Order of two Bloch levels at X in a tetragonal lattice with space group P4/nbm

A particle in the infinite continuum has H = −∇² + V, with

V = −0.8 C₁ − 0.8 C₂ − 0.3 C₃
C₁ = cos z
C₂ = sin x sin y
C₃ = sin 2x cos y sin z − cos x sin 2y sin z

The coordinates are the phases bᵢ·r of the cell's reciprocal basis, so ∇² = ∂x² + ∂y² + 0.75∂z², with energies in units of ħ²b₁²/2m. Reciprocal vectors G = (h, j, l) have integer entries, and |G|² = h² + j² + 0.75l².

At Bloch vector k = (1/2, 0, 0), sector A is even under (x, y, z) → (−x, −y, −z), and odd under (−x, y + π, z). Sector B is odd under (−x, y + π, z) and (−x, −y, −z). Bound their lowest levels, E_A and E_B, and Δ = E_B − E_A.

Bounds and percentage ranges are rounded outwards (lower limits down, upper ones up), and each term in a sum's upper bound is rounded up. Percentages, and bounds on Δ for this V, come from the printed numbers.

Term by term V ≥ −(0.8×1 + 0.8×1 + 0.3×2) = −2.2, and subdividing the cell proves V ≥ v = −1.61.

Sector A has symmetrized waves of kinetic energy 1, 1.25, 2, …, of which 18 are needed.

function | kinetic energy t | mean square
f₁ = sin(x/2) sin z | 1 | 1/4
f₂ = cos(x/2) cos(y + z) | 2 | 1/4
f₃ = cos(x/2) cos(y − z) | 2 | 1/4
f₄ = cos(3x/2) cos y | 3.25 | 1/4
f₅ = sin(x/2) sin 2z | 3.25 | 1/4
f₆ = cos(3x/2) cos(y + z) | 4 | 1/4
f₇ = cos(3x/2) cos(y − z) | 4 | 1/4
f₈ = sin(x/2) sin 2y | 4.25 | 1/4
f₉ = sin(3x/2) sin 2y | 6.25 | 1/4
f₁₀ = cos(3x/2) cos(y + 2z) | 6.25 | 1/4
f₁₁ = cos(3x/2) cos(y − 2z) | 6.25 | 1/4
f₁₂ = cos(5x/2) cos y | 7.25 | 1/4
f₁₃ = sin(x/2) sin(2y + 2z) | 7.25 | 1/4
f₁₄ = sin(x/2) sin(2y − 2z) | 7.25 | 1/4
f₁₅ = sin(3x/2) sin(2y + 2z) | 9.25 | 1/4
f₁₆ = sin(3x/2) sin(2y − 2z) | 9.25 | 1/4
f₁₇ = cos(5x/2) cos(y + 2z) | 10.25 | 1/4
f₁₈ = cos(5x/2) cos(y − 2z) | 10.25 | 1/4

C₁f₁ = (1/2) f₅
C₂f₁ = −(1/4) f₂ + (1/4) f₃ + (1/4) f₆ − (1/4) f₇
C₃f₁ = (1/4) f₄ + (1/4) f₈ − (1/4) f₉ − (1/8) f₁₀ − (1/8) f₁₁ − (1/4) f₁₂ − (1/8) f₁₃ − (1/8) f₁₄ + (1/8) f₁₅ + (1/8) f₁₆ + (1/8) f₁₇ + (1/8) f₁₈
Vf₁ = 0.2 f₂ − 0.2 f₃ − 0.075 f₄ − 0.4 f₅ − 0.2 f₆ + 0.2 f₇ − 0.075 f₈ + 0.075 f₉ + 0.0375 f₁₀ + 0.0375 f₁₁ + 0.075 f₁₂ + 0.0375 f₁₃ + 0.0375 f₁₄ − 0.0375 f₁₅ − 0.0375 f₁₆ − 0.0375 f₁₇ − 0.0375 f₁₈

So f₁ has energy θ = 1, and squared couplings (after normalization) w₂ = 0.2² = 0.04, w₃ = 0.2² = 0.04, w₄ = 0.075² = 0.005625, w₅ = 0.4² = 0.16, w₆ = 0.2² = 0.04, w₇ = 0.2² = 0.04, w₈ = 0.075² = 0.005625, w₉ = 0.075² = 0.005625, w₁₀ = 0.0375² = 9/6400, w₁₁ = 0.0375² = 9/6400, w₁₂ = 0.075² = 0.005625, w₁₃ = 0.0375² = 9/6400, w₁₄ = 0.0375² = 9/6400, w₁₅ = 0.0375² = 9/6400, w₁₆ = 0.0375² = 9/6400, w₁₇ = 0.0375² = 9/6400 and w₁₈ = 0.0375² = 9/6400. W = V − v is nonnegative with mean 1.61 in f₁, so Cauchy–Schwarz gives W ≥ |Wf₁⟩⟨Wf₁|/⟨f₁, Wf₁⟩ (Aronszajn). This rank-one term lifts the lowest level of −∇² + v from −0.61 to at least E, for any E between that and the next level, −0.36, at which Σ w/(t + v − E) ≤ 1.61²/(E + 0.61) − 1.61. At E = −0.37 the left side is 0.08/0.76 + 0.165625/2.01 + 0.08/2.76 + 0.005625/3.01 + 0.0084375/5.01 + 0.0084375/6.01 + 0.0028125/8.01 + 0.0028125/9.01 ≤ 0.106 + 0.083 + 0.029 + 0.002 + 0.002 + 0.002 + 0.001 + 0.001 = 0.226 and the right is at least 9.19, so E_A ≥ −0.37. V averages 0 in f₅, so f₁ + u f₅ has energy (1 − 0.8 u + 3.25 u²)/(1 + u²), and u = 0.17 gives E_A ≤ 0.94.

Sector B starts at t = 0.25, 1, 1.25, …, of which twelve are needed.

function | t | mean square
g₁ = sin(x/2) | 0.25 | 1/2
g₂ = sin(x/2) cos z | 1 | 1/4
g₃ = cos(x/2) sin y | 1.25 | 1/4
g₄ = cos(3x/2) sin y | 3.25 | 1/4
g₅ = cos(3x/2) sin(y + z) | 4 | 1/4
g₆ = cos(3x/2) sin(y − z) | 4 | 1/4
g₇ = sin(x/2) cos(2y + z) | 5 | 1/4
g₈ = sin(x/2) cos(2y − z) | 5 | 1/4
g₉ = sin(3x/2) cos(2y + z) | 7 | 1/4
g₁₀ = sin(3x/2) cos(2y − z) | 7 | 1/4
g₁₁ = cos(5x/2) sin(y + z) | 8 | 1/4
g₁₂ = cos(5x/2) sin(y − z) | 8 | 1/4

C₁g₁ = g₂
C₂g₁ = (1/2) g₃ − (1/2) g₄
C₃g₁ = (1/4) g₅ − (1/4) g₆ − (1/4) g₇ + (1/4) g₈ + (1/4) g₉ − (1/4) g₁₀ − (1/4) g₁₁ + (1/4) g₁₂
Vg₁ = −0.8 g₂ − 0.4 g₃ + 0.4 g₄ − 0.075 g₅ + 0.075 g₆ + 0.075 g₇ − 0.075 g₈ − 0.075 g₉ + 0.075 g₁₀ + 0.075 g₁₁ − 0.075 g₁₂

Here θ = 0.25, and w₂ = 0.8²/2 = 0.32, w₃ = 0.4²/2 = 0.08, w₄ = 0.4²/2 = 0.08, w₅ = 0.075²/2 = 0.0028125, w₆ = 0.075²/2 = 0.0028125, w₇ = 0.075²/2 = 0.0028125, w₈ = 0.075²/2 = 0.0028125, w₉ = 0.075²/2 = 0.0028125, w₁₀ = 0.075²/2 = 0.0028125, w₁₁ = 0.075²/2 = 0.0028125 and w₁₂ = 0.075²/2 = 0.0028125. Now W has mean 1.61, and E = −0.75 lies between −1.36 and −0.61. The sum is 0.32/0.14 + 0.08/0.39 + 0.08/2.39 + 0.005625/3.14 + 0.005625/4.14 + 0.005625/6.14 + 0.005625/7.14 ≤ 2.286 + 0.206 + 0.034 + 0.002 + 0.002 + 0.001 + 0.001 = 2.532, against 1.61²/0.61 − 1.61 ≥ 2.639, so E_B ≥ −0.75. V averages 0 in g₂, so g₁ + u g₂ has energy (0.25 − 0.8 u + 0.5 u²)/(1 + 0.5 u²), and u = 0.76 gives E_B ≤ −0.05.

So far −1.69 ≤ Δ ≤ 0.32, which leaves the order open. Now let P project on a sector's n functions of least kinetic energy, listed above or not. Ritz's upper bound ignores the rest. Schur's lower bound keeps the couplings to them, but lowers V to −1.61 among them. Aronszajn's lowers W = V + 1.61 ≥ 0 to WP(PWP)⁻¹PW, and also bounds the second level, which Temple's inequality needs.

sector | n | Ritz (upper) | Schur | Aronszajn | Temple | (upper − best lower)/splitting | time
A | 1 | 1.00 | −0.37 | −0.37 | no bound | 138% | 4 ms
A | 4 | 0.92 | 0.69 | 0.72 | no bound | 20% | 5 ms
A | 9 | 0.836 | 0.813 | 0.815 | −0.205 | 2.1% | 5 ms
A | 22 | 0.8240 | 0.8218 | 0.8218 | 0.6807 | 0.22% | 8 ms
A | 51 | 0.822315 | 0.822270 | 0.822270 | 0.816264 | 0.0045% | 15 ms
A | 117 | 0.82227634 | 0.82227604 | 0.82227604 | 0.82220500 | 3.0×10⁻⁵% | 50 ms
B | 1 | 0.25 | −0.93 | −0.75 | no bound | 101% | 4 ms
B | 3 | −0.10 | −0.29 | −0.23 | −0.49 | 13% | 5 ms
B | 7 | −0.130 | −0.194 | −0.189 | −0.260 | 5.9% | 5 ms
B | 16 | −0.1678 | −0.1703 | −0.1703 | −0.1806 | 0.25% | 6 ms
B | 37 | −0.16965 | −0.16981 | −0.16981 | −0.17101 | 0.016% | 11 ms
B | 85 | −0.1697852 | −0.1697876 | −0.1697876 | −0.1698209 | 0.00024% | 26 ms

Hence −0.99206394 ≤ Δ ≤ −0.99206124, and B is lower. Among all the levels at this k (uncertified), E_A is shared by bands 3 and 4 and E_B is shared by bands 1 and 2.

First-order perturbation theory gives Δ = −0.75. Second order gives 1 − 0.08/1 − 0.165625/2.25 − 0.08/3 − 0.005625/3.25 − 0.0084375/5.25 − 0.0084375/6.25 − 0.0028125/8.25 − 0.0028125/9.25 ≈ 0.8143893 for A, which is provably too low, by 0.79% to 0.80% of |Δ|. For B it gives 0.25 − 0.32/0.75 − 0.08/1 − 0.08/3 − 0.005625/3.75 − 0.005625/4.75 − 0.005625/6.75 − 0.005625/7.75 ≈ −0.2875767, which is provably too low, by about 12% of |Δ|.

With λV in place of V, the two unrounded second-order sums predict Δ ≈ −0.75 − 0.352 λ².

λ | predicted | certified Δ
−1 | −1.10 | [−0.989, −0.988]
0.25 | −0.772 | [−0.772, −0.771]
0.5 | −0.838 | [−0.828, −0.827]
1 | −1.10 | [−0.993, −0.992]
2 | −2.16 | [−1.28, −1.27]
4 | −6.38 | [−1.85, −1.84]